The terms of spin 3/2 of f⁹ with contact repulsion: a test of Hund's first rule by pair counting

Nine spin-½ fermions occupy the 14 states of one l = 3 shell, without spin–orbit coupling. With n_λ the number of pairs of orbital angular momentum λ,
H = 100 n₀ + 27 n₂ + 18 n₄ + 23 n₆,
scaled and rounded from a contact repulsion. Bound E, the lowest of the 24 terms of spin 3/2, and compare it with the term that Hund's rules pick.

Bounds are rounded outwards (lower ones down, upper ones up), and the distance to Hund's term up. Gaps and percentages come from the printed numbers.

Hund's term ⁶H occurs once and contains the determinant with m = 3, …, −3 up and m = 3, 2 down. That has n₀ = 2/7, n₁ = 27/7, n₂ = 10/7, n₃ = 9, n₄ = 18/7, n₅ = 106/7 and n₆ = 26/7, so E(⁶H) ≈ 198.86. Likewise m = 3, 2, 1, 0, −1, −2 up and m = 3, 2, 1 down is a ⁴M state with n₀ = 2/7, n₁ = 3, n₂ = 10/7, n₃ = 47/6, n₄ ≈ 3.25, n₅ = 44/3 and n₆ = 426/77, so, from the unrounded numbers, E ≤ 253.0.

Minimizing ⟨H⟩ over mean n_λ ≥ 0, under conditions that every state obeys, bounds E from below. Of the 36 pairs, spin 3/2 makes Y = n₁ + n₃ + n₅ = S(S + 1)/2 + 3·9·7/8 = 51/2 triplets. So E ≥ 189.0, at n₁ = 51/2 and n₄ = 21/2. The squares of the charge and spin multipoles of rank k ≤ 6 can't be negative: G_k = 9 + 2 Σ R_k n_λ ≥ 0 and G′_k = 27 + 2 (Σ_(λ odd) − 3 Σ_(λ even)) R_k n_λ ≥ 0, with the 6j symbol R_k = 7(−1)^λ{3 3 λ; 3 3 k}. The five holes form pairs too. In a channel of w = 2λ + 1 (singlet) or 3(2λ + 1) (triplet) states, reordering the operators counts h_λ = n_λ + w(1 − 2·9/14) ≥ 0 of them, so n₀ ≥ 2/7, n₁ ≥ 18/7, n₂ ≥ 10/7, n₃ ≥ 6, n₄ ≥ 18/7, n₅ ≥ 66/7 and n₆ ≥ 26/7. With v particles unpaired (the seniority), the quasi-spin Casimir gives n₀ = (9 − v)(7 − v)/28. The levels divide into 5 with v = 3 and 19 with v = 5, so n₀ ≤ 6/7.

Each step imposes the violated condition that raises the bound most. Only the closest runners-up are named.
1. Imposing n₀ ≥ 2/7 gives E ≥ 212.4, at n₀ = 2/7, n₁ = 51/2 and n₄ = 143/14. In its place, n₆ ≥ 26/7 would give 207.5, n₂ ≥ 10/7 would give 201.8 and n₃ ≥ 6 would give no gain.
2. Imposing n₆ ≥ 26/7 gives E ≥ 231.0, at n₀ = 2/7, n₁ = 51/2, n₄ = 13/2 and n₆ = 26/7. In its place, n₂ ≥ 10/7 would give 225.2, n₃ ≥ 6 would give no gain and n₅ ≥ 66/7 would give no gain.
3. Imposing n₂ ≥ 10/7 gives E ≥ 243.8, at n₀ = 2/7, n₁ = 51/2, n₂ = 10/7, n₄ = 71/14 and n₆ = 26/7. In its place, n₃ ≥ 6 would give no gain.
4. Imposing n₃ ≥ 6 gains nothing, but moves the minimum to n₀ = 2/7, n₁ = 39/2, n₂ = 10/7, n₃ = 6, n₄ = 71/14 and n₆ = 26/7.
5. Imposing n₅ ≥ 66/7 gains nothing, but moves the minimum to n₀ = 2/7, n₁ = 141/14, n₂ = 10/7, n₃ = 6, n₄ = 71/14, n₅ = 66/7 and n₆ = 26/7.
6. G₁ = 9 − (12 n₀ + 11 n₁ + 9 n₂ + 6 n₃ + 2 n₄ − 3 n₅ − 9 n₆)/6 is −9.58 there. Imposing G₁ ≥ 0 gains nothing, but moves the minimum to n₀ = 2/7, n₂ = 10/7, n₃ = 275/18, n₄ = 71/14, n₅ = 92/9 and n₆ = 26/7.
7. Imposing n₁ ≥ 18/7 gains nothing, but moves the minimum to n₀ = 2/7, n₁ = 18/7, n₂ = 10/7, n₃ = 203/18, n₄ = 71/14, n₅ = 734/63 and n₆ = 26/7.
8. G₂ = 9 + (60 n₀ + 45 n₁ + 19 n₂ − 10 n₃ − 30 n₄ − 25 n₅ + 25 n₆)/30 is −10/9 there. Imposing G₂ ≥ 0 gains nothing, but moves the minimum to n₀ = 2/7, n₁ = 23/7, n₂ = 10/7, n₃ = 61/6, n₄ = 71/14, n₅ = 253/21 and n₆ = 26/7.
Now all 20 hold. The linear program's multipliers give a certificate, in which no term after the first is negative in this sector. Using Σ n_λ = 36,
H = 1707/7 + 82 h₀ + 5 h₆ + 9 h₂ − 18 (Y − 51/2) ≥ 1707/7.

The best S = 3/2 vector in 27 determinants, with n_λ ≈ 0.29, 4.22, 1.53, 8.43, 4.60, 12.85, 4.09, gives E ≤ 246.7. Its excess of 2.9 over 243.8 comes from the certificate's terms (multiplier times value in the unrounded state), led by 5·0.376 for h₆ (65%) and 9·0.0977 for h₂ (30%). The other 5% is rounding. The linear program (2 ms) leaves a gap of 6.1% of 47.9, that vector's distance to ⁶H. For O cubic in the fermion operators, O†O + OO† ≥ 0 has no three-body part. These T1 and T2 conditions (90 ms) don't change the figure.
So 44.9 ≤ E − E(⁶H) ≤ 47.9. The terms of spin 3/2 obey Hund's first rule, as is proved from step 1 on.

Lower and upper bounds on the lowest term of each spin, measured from ⁶H:
S | how many | linear program | + T1, T2 | at most
5/2 | 3 | 0.0 | 0.0 | 0.0
3/2 | 24 | 44.9 | 44.9 | 47.9
1/2 | 46 | 71.9 | 74.6 | 76.9
The ground state has S = 5/2, and a change of spin costs at least 44.9.